Band minimum with Rashba spin–orbit coupling, in a hexagonal lattice with plane group p3m1

A spin-½ particle in the infinite plane has H = p² + 0.3 p₁σy − 0.3 p₂σx + V, where p₁ and p₂ are the components of −i∇ along ∇x and across it (on the side of ∇y), and

V = 0.4 C₁ + 0.3 C₂ + 0.3 C₃
C₁ = cos x + cos y + cos(x − y)
C₂ = sin x − sin y − sin(x − y)
C₃ = cos 2x + cos 2y + cos(2x − 2y)

The coordinates are the phases bᵢ·r of the cell's reciprocal basis, so ∇² = ∂x² + ∂x∂y + ∂y², with energies in units of ħ²b₁²/2m. Reciprocal vectors G = (h, j) have integer entries, and |G|² = h² + hj + j². Bound its least energy E₁ over all Bloch vectors.

Bounds are rounded outwards (lower ones down, upper ones up), and squared distances are rounded up. Percentages come from the printed numbers.

Term by term V ≥ −(0.4×3 + 0.3×3 + 0.3×3) = −3, and subdividing the cell proves V ≥ v = −1.83. First bound E₀, the least energy of p² + V, whose eigenfunction is positive and so fully symmetric.

function | t = p² | mean square
f₁ = 1 | 0 | 1
f₂ = cos x + cos y + cos(x − y) | 1 | 3/2
f₃ = sin x − sin y − sin(x − y) | 1 | 3/2
f₄ = cos(2x − y) + cos(x − 2y) + cos(x + y) | 3 | 3/2
f₅ = cos 2x + cos 2y + cos(2x − 2y) | 4 | 3/2
f₆ = sin 2x − sin 2y − sin(2x − 2y) | 4 | 3/2
f₇ = cos(3x − 2y) + cos(3x − y) + cos(2x − 3y) + cos(2x + y) + cos(x − 3y) + cos(x + 2y) | 7 | 3
f₈ = cos 3x + cos 3y + cos(3x − 3y) | 9 | 3/2

C₁f₁ = f₂
C₂f₁ = f₃
C₃f₁ = f₅
Vf₁ = 0.4 f₂ + 0.3 f₃ + 0.3 f₅
C₁f₂ = (3/2) f₁ + f₂ + f₄ + (1/2) f₅
C₂f₂ = −f₃ + (1/2) f₆
C₃f₂ = (1/2) f₂ + f₄ + (1/2) f₇ + (1/2) f₈
Vf₂ = 0.6 f₁ + 0.55 f₂ − 0.3 f₃ + 0.7 f₄ + 0.2 f₅ + 0.15 f₆ + 0.15 f₇ + 0.15 f₈

Orthogonal to f₁ and f₂, p² + V ≥ t + v ≥ 1 − 1.83 = −0.83. So E = −1.064 is a lower bound if the Schur complement of p² + V − E on f₁ and f₂ is nonnegative. Each other function lowers that by at most the product of its couplings over t + v − E, which leaves [[a, b], [b, c]], with
a = 1.064 − 0.135/0.234 − 0.135/3.234 ≥ 0.4453
c = 3.921 − 0.135/0.234 − 0.735/2.234 − 0.09375/3.234 − 0.0675/6.234 − 0.03375/8.234 ≥ 2.9711
|b| = |0.6 + 0.135/0.234 − 0.09/3.234| ≤ 1.1491
As a > 0 and ac ≥ b², E₀ ≥ −1.064. From above, f₁ + u f₂ has energy (1.2 u + 2.325 u²)/(1 + 1.5 u²), and u = −0.24 gives E₀ ≤ −0.141. More functions give −0.45262 ≤ E₀ ≤ −0.45261.

Without V the least energy is min [p² − 0.3 |p|] = −0.0225, so E₁ ≥ −1.8525. Multiplying the minimizing spinor plane wave by that eigenfunction gives E₁ ≤ E₀ − 0.0225 ≤ −0.4751. Completing squares, H = (p₁ + 0.15σy)² + (p₂ − 0.15σx)² − 0.045 + V. A gauge field, even a matrix one, can't bring the kinetic energy below that of the spinor's modulus, so this diamagnetic inequality gives E₁ ≥ E₀ − 0.045 ≥ −0.4977. Or give a share s of p² to the spin terms and the rest to V, and add the two parts' least energies. These rows include the best of s = 0.1, 0.2, …, 0.9:

s | spin part ≥ | lattice part ≥ | E₁ ≥
0.2 | −0.1125 | −0.5499 | −0.6624
0.4 | −0.0563 | −0.6795 | −0.7358

V's symmetries, with the spin turned to match, and time reversal leave 1/12 of the zone, a triangle with corners Γ = (0, 0), M = (1/2, 0) and K = (1/3, 1/3). Keep 146 spinor waves, and use H ≥ p² − 0.3 |p| − 1.83 on the rest, with |p| ≥ |G| − max |k|, in a Schur complement at energy 0.4, to get a lower matrix. Cut the domain into cells, and let μ be the lower matrix's least eigenvalue at k, which is at most the lowest band there. For any point c, μ − |k − c|² is concave in k, so its least value at the corners bounds the whole cell. With rounded entries, eight triangles give E₁ ≥ −0.4959:

corners | μ there | c | squared distance to c | least difference
Γ, (1/8, 0), (1/12, 1/12) | −0.4840, −0.4903, −0.4905 | (0.07, 0.04) | 0.0093, 0.0025, 0.0027 | −0.4933
(1/12, 1/12), (1/4, 0), (1/6, 1/6) | −0.4905, −0.4879, −0.4858 | (0.16, 0.07) | 0.0051, 0.0067, 0.0101 | −0.4959
(1/8, 0), (1/4, 0), (1/12, 1/12) | −0.4903, −0.4879, −0.4905 | (0.16, 0.04) | 0.0043, 0.0061, 0.0045 | −0.4950
(1/6, 1/6), (1/3, 1/12), (1/4, 1/4) | −0.4858, −0.4777, −0.4737 | (0.22, 0.15) | 0.0023, 0.0098, 0.0139 | −0.4881
(1/4, 0), (1/3, 1/12), (1/6, 1/6) | −0.4879, −0.4777, −0.4858 | (0.22, 0.07) | 0.0037, 0.0146, 0.0071 | −0.4929
(1/4, 0), M, (1/3, 1/12) | −0.4879, −0.4660, −0.4777 | (0.33, 0) | 0.0064, 0.0289, 0.0073 | −0.4949
(1/4, 1/4), (1/3, 1/12), K | −0.4737, −0.4777, −0.4646 | (0.33, 0.18) | 0.0057, 0.0091, 0.0241 | −0.4887
(1/3, 1/12), M, K | −0.4777, −0.4660, −0.4646 | (0.37, 0.16) | 0.0101, 0.0217, 0.0251 | −0.4897

Ritz's value at about (0.094, 0.086), found by the bisection below, gives E₁ ≤ −0.490472. The slack is the distance to the best upper bound, as a share of E₀ − E₁ ≈ 0.0379. Now bisect the worst cell repeatedly, each half keeping its parent's bound if that is better. Here the corner values and distances aren't rounded.

method | E₁ ≥ | slack | time
diamagnetic | −0.4977 | 19% | –
sharing, s = 0.2 | −0.6624 | 454% | –
one triangle | −0.5579 | 178% | 22 ms
eight triangles | −0.4953 | 13% | 0.2 s
30 triangles | −0.49116 | 1.8% | 0.9 s
120 triangles | −0.490519 | 0.12% | 3.7 s
500 triangles | −0.490475 | 0.0079% | 16 s

So −0.490475 ≤ E₁ ≤ −0.490472. At Γ the band is at least −0.4840, so the minimum isn't there. The spin terms gain between 1.68 and 1.69 times what they do without V. At other couplings:

spin–orbit terms times | E₀ − E₁ | without V | a near-best k
0.5 | [0.0094, 0.0095] | 0.0056 | (0.05, 0.03)
1 | [0.0378, 0.0379] | 0.0225 | (0.09, 0.09)
1.5 | [0.0851, 0.0852] | 0.0506 | (0.14, 0.14)